Ground state of a quantum graph with two independent loops and eleven Dirichlet ends

The wires are AB, AG, BC, BD, BE, CF, EH, FG, HI, HK, IJ, JL, KM, LM, AO, BO, CO, EO, FO, GO, IO, JO, KO, LO, MO of length 1. On each, the Hamiltonian is −d²/dx². At an end marked O, ψ = 0. At the vertices A to M, ψ is continuous and its outgoing slopes add up to zero. Bound the lowest level λ₁.

Bounds are rounded outwards (lower ones down, upper ones up), and the tabulated energies are rounded up. Gaps come from the printed bounds.

The total length is 25, and cutting BD would isolate a part from O, so rearrangement onto an interval with one free end gives λ₁ ≥ π²/2500 ≥ 0.00394.

The torsion function w solves −w″ = 1. Its vertex values, named after the vertices, obey Σ(own − neighbour's)/ℓ = Σℓ/2, summed over a vertex's wires, of lengths ℓ:

6A − 2B − 2G = 3
−2A + 10B − 2C − 2D − 2E = 5
−2B + 6C − 2F = 3
−2B + 2D = 1
−2B + 6E − 2H = 3
−2C + 6F − 2G = 3
−2A − 2F + 6G = 3
−2E + 6H − 2I − 2K = 3
−2H + 6I − 2J = 3
−2I + 6J − 2L = 3
−2H + 6K − 2M = 3
−2J + 6L − 2M = 3
−2K − 2L + 6M = 3

So (A, B, C, D, E, F, G, H, I, J, K, L, M) = (627, 762, 627, 941, 720, 582, 582, 861, 663, 591, 663, 573, 591)/358.

wire | ℓ | w, with x from the first end | maximum | ∫w | ∫w²
AB | 1 | 627/358 + 157x/179 − x²/2 | 2.136 at x = 157/179 | 2.023 | 4.107
AG | 1 | 627/358 + 67x/179 − x²/2 | 1.821 at x = 67/179 | 1.772 | 3.142
BC | 1 | 381/179 + 22x/179 − x²/2 | 2.136 at x = 22/179 | 2.023 | 4.107
BD | 1 | 381/179 + x − x²/2 | 2.6285 at D | 2.462 | 6.083
BE | 1 | 381/179 + 137x/358 − x²/2 | 2.202 at x = 137/358 | 2.153 | 4.639
CF | 1 | 627/358 + 67x/179 − x²/2 | 1.821 at x = 67/179 | 1.772 | 3.142
EH | 1 | 360/179 + 160x/179 − x²/2 | 2.411 at x = 160/179 | 2.291 | 5.265
FG | 1 | 291/179 + x/2 − x²/2 | 1.751 at x = 1/2 | 1.709 | 2.922
HI | 1 | 861/358 − 19x/358 − x²/2 | 2.405 at H | 2.212 | 4.919
HK | 1 | 861/358 − 19x/358 − x²/2 | 2.405 at H | 2.212 | 4.919
IJ | 1 | 663/358 + 107x/358 − x²/2 | 1.897 at x = 107/358 | 1.835 | 3.371
JL | 1 | 591/358 + 161x/358 − x²/2 | 1.752 at x = 161/358 | 1.709 | 2.922
KM | 1 | 663/358 + 107x/358 − x²/2 | 1.897 at x = 107/358 | 1.835 | 3.371
LM | 1 | 573/358 + 197x/358 − x²/2 | 1.752 at x = 197/358 | 1.709 | 2.922
AO | 1 | 627/358 − 224x/179 − x²/2 | 1.751 at A | 0.959 | 1.177
BO | 1 | 381/179 − 583x/358 − x²/2 | 2.128 at B | 1.148 | 1.696
CO | 1 | 627/358 − 224x/179 − x²/2 | 1.751 at C | 0.959 | 1.177
EO | 1 | 360/179 − 541x/358 − x²/2 | 2.011 at E | 1.089 | 1.524
FO | 1 | 291/179 − 403x/358 − x²/2 | 1.626 at F | 0.896 | 1.025
GO | 1 | 291/179 − 403x/358 − x²/2 | 1.626 at G | 0.896 | 1.025
IO | 1 | 663/358 − 242x/179 − x²/2 | 1.852 at I | 1.009 | 1.306
JO | 1 | 591/358 − 206x/179 − x²/2 | 1.651 at J | 0.909 | 1.054
KO | 1 | 663/358 − 242x/179 − x²/2 | 1.852 at K | 1.009 | 1.306
LO | 1 | 573/358 − 197x/179 − x²/2 | 1.601 at L | 0.884 | 0.996
MO | 1 | 591/358 − 206x/179 − x²/2 | 1.651 at M | 0.909 | 1.054

For a positive function, the least value of −w″/w is a lower bound (Barta), so λ₁ ≥ 1/max w ≥ 0.3804. As a trial state, w gives λ₁ ≤ ∫w/∫w² ≈ 38.384/69.171, at most 0.5550.

Grounding one more vertex (ψ = 0 there) gives a lowest level of at most λ₂. The new torsion function peaks at 2.305 for A, 2.045 for B, 2.305 for C, 2.283 for D, 2 for E, 2.372 for F, 2.372 for G, 101/43 for H, 2.531 for I, 2.590 for J, 2.531 for K, 2.604 for L and 2.590 for M. With E grounded it has A = 3/2, B = 3/2, C = 3/2, D = 2, F = 3/2, G = 3/2, H = 3/2, I = 3/2, J = 3/2, K = 3/2, L = 3/2, M = 3/2 and peaks at D, so Barta gives λ₂ ≥ 0.500.

The energy of w is 38.384/69.171 ≈ 0.5549, and its variance is 25/69.171 − 0.5549² ≈ 0.0535. Temple's inequality needs λ₂ above that energy, so 0.5 is of no use with w. Each further step solves −v″ = w and replaces w by v. The table gives its energy and variance, and Temple's bound both with λ₂ ≥ 0.5 and with λ₂ ≥ 0.697, which an exact count of levels proves.

step | upper | variance | lower, with 0.5 | with 0.697 | smaller gap/upper | time so far
1 | 0.55491 | 0.0535 | no bound | 0.1783 | 68% | <1 ms
2 | 0.5434 | 0.00151 | no bound | 0.5335 | 1.8% | 3 ms
3 | 0.54163 | 0.00030 | no bound | 0.5396 | 0.37% | 6 ms
4 | 0.54123 | 7.1×10⁻⁵ | no bound | 0.54077 | 0.085% | 10 ms